Two electrons in an elliptic quantum dot

Two electrons in a trap with frequencies 1 and 1.2 have the relative Hamiltonian H = p² + ¼[x² + 1.44y²] + λ/r on ℝ², in oscillator units, with λ = 6. E₁ ≤ E₂ ≤ … are its singlet levels that are even in x and even in y.

Bounds, including ρ, are rounded outwards (lower ones down, upper ones up). Gaps come from the printed numbers.

At λ = 0, the levels (i + ½) + 1.2(j + ½), with i even and j even, begin with 1.1 at (0, 0), 3.1 at (2, 0), 3.5 at (0, 2), 5.1 at (4, 0), 5.5 at (2, 2), 5.9 at (0, 4), 7.1 at (6, 0) and 7.5 at (4, 2). The tangent 6/r ≥ 9/2.34 − 3r²/2.34³ takes 0.93656 off each squared trap frequency, leaving modes 0.2519 and 0.7095. So E₁ ≥ 4.326 from 3.8462 + 0.5 × 0.2519 + 0.5 × 0.7095 and E₂ ≥ 4.830 from 3.8462 + 2.5 × 0.2519 + 0.5 × 0.7095.

Trial functions are rᵏ cos lθ exp(−0.275r²), with θ the angle from the x axis and |l| ≤ k ≤ D, where the two lowest powers of l = 0 enter only as 1 + λr to keep ⟨H²⟩ finite. H sends rᵏ to (l² − k²)rᵏ⁻² + λrᵏ⁻¹ + (1.1k + 1.1)rᵏ + (0.0575 − 0.11 cos²θ)rᵏ⁺², and between l = 0, 2 and 4, cos²θ has diagonal 1/2, 1/2, 1/2 and couplings √(1/8) and 1/4.

Levels rise with λ, and if Eₙ₊₁ ≥ ρ, a state with mean η < ρ and variance σ² proves Eₙ ≥ η − σ²/(ρ − η). So start from E₈ ≥ 7.5, and raise λ while the Ritz value of E₇ (D = 28) stays under that.
λ | Ritz values just below η | η − σ²/(ρ − η) | from here on
0.8 | 4.12, 5.52, 5.87, 6.39 | 7.4715 − (1.6×10⁻²⁵)/(7.5 − 7.4715) | E₇ ≥ 7.471
2.6 | 4.48, 5.31, 6.27, 6.66 | 7.4267 − (1.2×10⁻²⁵)/(7.471 − 7.4267) | E₆ ≥ 7.426
4.3 | 4.24, 5.24, 6.21, 6.90 | 7.3821 − (2.1×10⁻²⁶)/(7.426 − 7.3821) | E₅ ≥ 7.382
5.5 | 4.83, 5.75, 6.77 | 7.3135 − (1.2×10⁻²⁶)/(7.382 − 7.3135) | E₄ ≥ 7.313

At λ = 6, take ρ = 7.313. On the lowest three Ritz vectors, each negative eigenvalue μ of H − ρ against (H − ρ)² gives one of Lehmann's lower bounds ρ + 1/μ, from E₃ down. E₁'s gap is relative to its Coulomb shift 3.96.
D | functions | E₃ | E₂ | E₁ | σ² for E₁ | gap | time
4 | 8 | [6.09, 7.05] | [5.86, 5.97] | [5.0549, 5.0582] | 0.0041 | 0.083% | 8 ms
6 | 15 | [6.974, 6.994] | [5.95990, 5.96025] | [5.057429, 5.057443] | 2.9×10⁻⁵ | 0.00035% | 10 ms
8 | 24 | [6.99245, 6.99262] | [5.9601735, 5.9601763] | [5.057438859, 5.057438927] | 1.5×10⁻⁷ | 1.7×10⁻⁶% | 10 ms
Neither 3.1 nor 4.830 could have served as Temple's ρ for E₁. E₁'s trial state has weights 0.9097, 0.0893, 0.0010 in l = 0, 2, 4, and under 0.0001 in each other l.